A one-dimensional mixture of one Bose gas and two Fermi gases with contact repulsion

Spinless particles fill an infinite line, with ħ = 1, total density 1 and pair potentials λc δ(x − x′). We bound the ground-state energy per particle, E, at λ = 0.02, 0.2, 0.5 and 5.

Species | Density | Mass | c with A | c with B | c with C
A (boson) | 0.1 | 1 | 4 | 1 | 1
B (fermion) | 0.2 | 4 | 1 | – | 1
C (fermion) | 0.7 | 1 | 1 | 1 | –

Bounds on E and e(γ) are rounded outwards (lower ones down, upper ones up). Gaps come from the printed numbers.

A Lieb–Liniger gas of density n, inverse mass μ and coupling g has the energy density μn³e(γ)/2, with γ = g/(μn). Here e rises from γ at weak coupling to π²/3, and is enclosed from its integral equation, at the unrounded γ. The lowest state of any symmetry is bosonic, so this is a lower bound for any set of species that share μ and g. Split H into such pieces, where the μ's of those that hold a species add to at most its 1/mass, and the g's of those that hold a pair to at most its λc. The pieces' energies add to a lower bound. Like fermions never meet, so their coupling counts as ∞.

λ | Piece | n | μ | g | γ | e(γ) ≥ | Energy
0.02 | ABC | 1 | 0.0031 | 0.02 | 6.45 | 1.97726 | 0.0030648
0.02 | A | 0.1 | 0.9969 | 0.06 | 0.602 | 0.426874 | 0.0002128
0.02 | B | 0.2 | 0.2469 | ∞ | ∞ | 3.28986 | 0.0032491
0.02 | C | 0.7 | 0.9969 | ∞ | ∞ | 3.28986 | 0.5624619
So E ≥ 0.56898.
0.2 | ABC | 1 | 0.031 | 0.2 | 6.45 | 1.9772 | 0.03065
0.2 | A | 0.1 | 0.969 | 0.6 | 6.19 | 1.9441 | 0.00094
0.2 | B | 0.2 | 0.219 | ∞ | ∞ | 3.2898 | 0.00288
0.2 | C | 0.7 | 0.969 | ∞ | ∞ | 3.2898 | 0.54671
So E ≥ 0.5811.
0.5 | ABC | 1 | 0.077 | 0.5 | 6.49 | 1.982 | 0.0763
0.5 | A | 0.1 | 0.923 | 1.5 | 16.3 | 2.617 | 0.0012
0.5 | B | 0.2 | 0.173 | ∞ | ∞ | 3.289 | 0.0023
0.5 | C | 0.7 | 0.923 | ∞ | ∞ | 3.289 | 0.5206
So E ≥ 0.600.
5 | ABC | 1 | 0.25 | 5 | 20.0 | 2.724 | 0.341
5 | A | 0.1 | 0.75 | 15 | 200 | 3.225 | 0.001
5 | C | 0.7 | 0.75 | ∞ | ∞ | 3.289 | 0.423
So E ≥ 0.76.

From above, a group of species shares one Lieb–Liniger wavefunction, with μ averaged over its particles and g over its pairs. Groups that overlap are independent, and add the mean field λc n n′ for each two of their species. Separate domains divide the line; n is then the density inside one, and its energy is weighted by its share.

λ | Group | Domain (share) | n | μ | g | γ | e(γ) ≤ | Energy
0.02 | A | 1 (1) | 0.1 | 1 | 0.08 | 0.800 | 0.53715 | 0.000269
0.02 | B | 1 (1) | 0.2 | 0.25 | ∞ | ∞ | 3.2899 | 0.003290
0.02 | C | 1 (1) | 0.7 | 1 | ∞ | ∞ | 3.2899 | 0.564218
Mean field adds 0.004600, so E ≤ 0.57238.
0.2 | A | 1 (1) | 0.1 | 1 | 0.8 | 8.00 | 2.147 | 0.00107
0.2 | B | 1 (1) | 0.2 | 0.25 | ∞ | ∞ | 3.290 | 0.00329
0.2 | C | 1 (1) | 0.7 | 1 | ∞ | ∞ | 3.290 | 0.56424
Mean field adds 0.04600, so E ≤ 0.6146.
0.5 | A | 1 (1) | 0.1 | 1 | 2 | 20.0 | 2.725 | 0.0014
0.5 | B | 1 (1) | 0.2 | 0.25 | ∞ | ∞ | 3.290 | 0.0033
0.5 | C | 1 (1) | 0.7 | 1 | ∞ | ∞ | 3.290 | 0.5642
Mean field adds 0.1150, so E ≤ 0.684.
5 | A | 1 (0.1) | 1 | 1 | 20 | 20.0 | 2.725 | 0.136
5 | B | 2 (0.14) | 10/7 | 0.25 | ∞ | ∞ | 3.290 | 0.168
5 | C | 3 (0.76) | 35/38 | 1 | ∞ | ∞ | 3.290 | 0.977
So E ≤ 1.29.

Method | λ = 0.02 | λ = 0.2 | λ = 0.5 | λ = 5
E ≥, pieces of one species (0.02 s per λ) | 0.56777 | 0.5685 | 0.568 | 0.56
E ≥, pieces of up to two species (0.05 s) | 0.56855 | 0.5772 | 0.590 | 0.71
E ≥, pieces of up to three species (0.06 s) | 0.56898 | 0.5811 | 0.600 | 0.76
E ≤, all independent | 0.57238 | 0.6146 | 0.684 | 1.72
E ≤, one group | 1.39820 | 1.3982 | 1.399 | 1.40
E ≤, all apart | 0.98417 | 1.0843 | 1.152 | 1.29
E ≤, best grouping | 0.57238 | 0.6146 | 0.684 | 1.29
best gap/upper bound | 0.59% | 5.5% | 12% | 41%